Random springs in a harmonic fcc lattice: the zero-point energy

Atoms of mass 1 (A) and 2 (B) on an infinite fcc lattice with alternating (001) layers of A and B atoms move in three dimensions. A spring along the unit vector d costs ½K(d·(x_i − x_j))², with K = 1 to first neighbours (6 springs per atom). Independently, with probability 3/4, each spring has its stiffness multiplied by 1/9.
Bound the quantum ground-state energy per atom, e, with ħ = 1.

Bounds and ranges, including those in percent, are rounded outwards (lower ends down, upper ends up). Gaps and other percentages come from the printed bounds.

Let ξ = 1 or 1/9 be the factor on a spring's stiffness, so that ξ_k = ⟨ξᵏ⟩ = 1/3, 7/27, 61/243, 547/2187. With D the force-constant matrix in mass-weighted coordinates, e = ½ tr √D per atom. This is 2.4702 to 2.4710 if every ξ = 1, and 0.8234 to 0.8237 if every ξ = 1/9. It is jointly concave in the ξ's and, as a trace norm, jointly convex in their square roots. By Jensen's inequality, the uniform crystal with ξ = 1/3 gives e ≤ 1.427, and that with ξ = 1/4 = ⟨√ξ⟩² gives e ≥ 1.235. The latter is also the energy of two pure domains, up to rounding.

At most μ₀ = 3 modes per atom can have ω > 0. The moments μ_k = tr Dᵏ per atom are sums over closed walks on the springs. Staying on one has the weight K(1/m_i + 1/m_j), and stepping to another at the same atom ±K/m times the cosine of their angle. Using one spring j times brings a factor ξ_j:
μ₁ = 9ξ₁ = 3
μ₂ = 14ξ₂ + (45/2)ξ₁² = 331/54
μ₃ = (45/2)ξ₃ + 108ξ₁ξ₂ + (171/4)ξ₁³ = 1789/108
μ₄ = (149/4)ξ₄ + 237ξ₁ξ₃ + (2009/16)ξ₂² + (3583/8)ξ₁²ξ₂ + (719/16)ξ₁⁴ = 893071/17496

Now 2e sums ω over the modes, and μ_k sums ω²ᵏ. By Hölder's inequality, e ≤ ½√(μ₀μ₁) ≤ 1.500 and e ≥ ½√(μ₁³/μ₂) ≥ 1.049. Polynomials that are nonnegative for ω ≥ 0 and have no odd power beyond ω, summed over the modes, do better:
(ω − 1)²(ω − 1.5)²(ω² + 5ω + 7.75) = ω⁶ − 8ω⁴ + 36.4375ω² − 46.875ω + 17.4375 ≥ 0, so 93.75e ≤ 17.4375μ₀ + 36.4375μ₁ − 8μ₂ + μ₃, or e ≤ 1.378.
ω(ω − 1)²(ω − 2)²(11ω³ + 66ω² + 139ω + 108) = 11ω⁸ − 114ω⁶ + 411ω⁴ − 740ω² + 432ω ≥ 0, so 864e ≥ 740μ₁ − 411μ₂ + 114μ₃ − 11μ₄, or e ≥ 1.189.

Such polynomials with n double roots need the moments up to μ_2n, and the best roots are Gauss nodes. The moments are exact, from an expansion in the fluctuations of ξ with the listed number of terms.
n | μ_2n/μ_(2n−1) | terms | e ≥ | e ≤ | gap/upper bound | seconds from n − 1 to n
2 | 3.08 | 7134 | 1.202 | 1.354 | 11% | 0.03
3 | 3.54 | 154290 | 1.264 | 1.330 | 5.0% | 0.7
4 | 3.83 | 3213074 | 1.290 | 1.323 | 2.5% | 16
In all, 1.290 ≤ e ≤ 1.323.

The random mixture lies 4.4% to 7.2% above two pure domains. At other probabilities, with n = 3 or the domains for the lower bound:
probability | μ₁ | μ₂ | e ≥ | e ≤ | excess over domains
0.1 | 8.2 | 25349/810 | 2.3237 | 2.3479 | 0.7% to 1.9%
0.25 | 7 | 3913/162 | 2.111 | 2.145 | 2.5% to 4.3%
0.5 | 5 | 2273/162 | 1.713 | 1.768 | 3.9% to 7.4%
0.9 | 1.8 | 221/90 | 0.988 (domains) | 1.038 | at most 5.1%